Quantum bond vibrations in a C₂₂H₁₄ skeleton with five six-membered rings

In a Su–Schrieffer–Heeger model without Coulomb terms, 22 π electrons in all, each of spin ½, move on 22 carbon atoms, bonded along 1–2–3–4–5–6–7–8–9–10–11–12–13–14–15–16–17–18–19–14, 1–22–21–4, 6–11, 7–20–21, 10–15. The one-electron matrix h has −t on each of the 26 bonds, and each t is the coordinate of its own untruncated oscillator, with the potential (t − 1)²/κ and the quantum ω. In units of an unstrained bond's hopping, κ = 0.4 and ω = 0.05. Enclose the ground energy E, counted from the free oscillators' zero-point energy.

Bounds are rounded outwards (lower ones down, upper ones up), and both terms of a bond's energy are rounded so as to lower it. The tables' gaps come from the printed numbers.

At t = 1, det(x + h) = x²² − 26x²⁰ + 287x¹⁸ − 1770x¹⁶ + 6757x¹⁴ − 16708x¹² + 27173x¹⁰ − 28855x⁸ + 19391x⁶ − 7720x⁴ + 1592x² − 121. The occupied Hückel levels are −2.525, −2.290, −1.969, −1.592, −1.496, −1.358, −1.163, −1.095, −0.823, −0.705, −0.405, which before rounding give −30.839. A Lewis structure that doubles 1–22, 2–3, 4–21, 5–6, 7–20, 8–9, 10–11, 12–13, 14–19, 15–16, 17–18, at t = 1.4, gives E ≤ −11·2.4 = −26.4.

At any geometry the electrons' energy is at least −tr|X|, with X = h − μ, and tr|X| ≤ tr(A + XA⁻¹X)/2 for every matrix A > 0. That is quadratic in the t's, so H lies above a set of softened harmonic oscillators. For μ = 0 and a diagonal A, each atom adds −A/2. A bond gains −ct², with c the mean of 1/A on its two atoms, and its ground energy is −c/(1 − κc) + (ω/2)(√(1 − κc) − 1).
A = 1.9, as in McClelland's bound, gives E ≥ −22·0.95 − 26(0.6667 + 0.0028) = −38.307. Better, take A = 1.8 on the 14 atoms with two bonds and 2.2 on the eight atoms with three bonds:
eight bonds of type 2–2: c = 5/9, 1 − κc = 7/9, energy −0.7143 − 0.003
twelve bonds of type 2–3: c = 50/99, 1 − κc = 79/99, energy −0.633 − 0.0027
six bonds of type 3–3: c = 5/11, 1 − κc = 9/11, energy −0.5556 − 0.0024
So E ≥ −(14·1.8 + 8·2.2)/2 − 8·0.7173 − 12·0.6357 − 6·0.558 = −38.1148.

From above, relaxing the bonds to t = 1 + κp, with p the bond order, moves the levels to −3.09, −2.82, −2.43, −2.00, −1.86, −1.70, −1.43, −1.36, −1.02, −0.91, −0.55, at an elastic cost of 3.758. From the unrounded levels, that determinant gives E ≤ −34.587, and mixing in states with one phonon and one electron–hole pair gives E ≤ −34.614 (60 ms). The unrounded levels' HOMO–LUMO gap goes from 0.810 to 1.095. The tables give upper minus lower bound relative to the upper bound's gain over Hückel, here 3.775. The choice A = |X|, with μ at the Fermi level, makes the inequality exact at one geometry. At the relaxed one its diagonal is 1.67, 1.67, 1.62, 1.97, 1.55, 1.94, 1.97, 1.61, 1.63, 1.91, 1.91, 1.64, 1.61, 1.97, 1.94, 1.63, 1.67, 1.68, 1.62, 1.54, 1.97, 1.61. The first two rows are worked above, and each later bound is a separate certificate with a full matrix A.
A | E ≥ | gap
a number | −38.307 | 98%
by number of bonds | −38.1148 | 93%
|X| with every t ≈ 1.24 | −34.722 | 2.9%
|X| at the relaxed geometry | −34.690 | 2.0%
optimized (10 ms) | −34.689 | 2.0%

At the relaxed geometry the comparison potential touches the true one and is convex, so for classical nuclei that geometry is the global minimum (to 10⁻⁶ in energy). The optimized A leaves frequencies of 0.78 to 0.90 times ω. Against the determinant it loses 0.102, 0.38% of that in the potential's minimum and 99.62% in zero-point energy, while the phonon admixture gains 0.027. Uncertified:
bonds | Hückel p | relaxed t | mean t in the lower bound
1–2 | 0.59 | 1.23 | 1.23
1–22, 2–3 | 0.73 | 1.30 | 1.30
3–4, 11–12, 21–22 | 0.54 | 1.21 | 1.21
4–5, 20–21 | 0.59 | 1.24 | 1.24
4–21 | 0.49 | 1.20 | 1.20
5–6 | 0.64 | 1.26 | 1.26
6–7 | 0.50 | 1.20 | 1.20
6–11 | 0.46 | 1.18 | 1.18
7–8 | 0.51 | 1.19 | 1.19
7–20 | 0.62 | 1.25 | 1.25
8–9 | 0.76 | 1.31 | 1.31
9–10 | 0.52 | 1.20 | 1.20
10–11 | 0.58 | 1.24 | 1.24
10–15 | 0.48 | 1.19 | 1.19
12–13 | 0.75 | 1.31 | 1.30
13–14 | 0.53 | 1.20 | 1.20
14–15 | 0.53 | 1.22 | 1.22
14–19 | 0.57 | 1.22 | 1.22
15–16 | 0.58 | 1.23 | 1.23
16–17, 18–19 | 0.71 | 1.29 | 1.29
17–18 | 0.62 | 1.24 | 1.24

one change | range of relaxed t | E ≥, relaxed A | E ≥, optimized A | E ≤ | gap
ω = 0.03 | as above | −34.649 | −34.649 | −34.603 | 1.2%
ω = 0.3 | as above | −35.198 | −35.185 | −34.732 | 12%
ω = 0.5 | as above | −35.605 | −35.570 | −34.809 | 19%
ω = 1 | as above | −36.622 | −36.495 | −34.962 | 37%
κ = 0.1 | 1.05 to 1.08 | −31.803 | −31.803 | −31.782 | 2.2%
κ = 0.2 | 1.09 to 1.16 | −32.766 | −32.766 | −32.725 | 2.2%
κ = 0.3 | 1.13 to 1.23 | −33.728 | −33.728 | −33.670 | 2.0%
κ = 1.2 | 1.49 to 2.00 | −42.388 | −42.386 | −42.202 | 1.6%
κ = 1.5 | 1.59 to 2.27 | −45.286 | −45.284 | −45.067 | 1.5%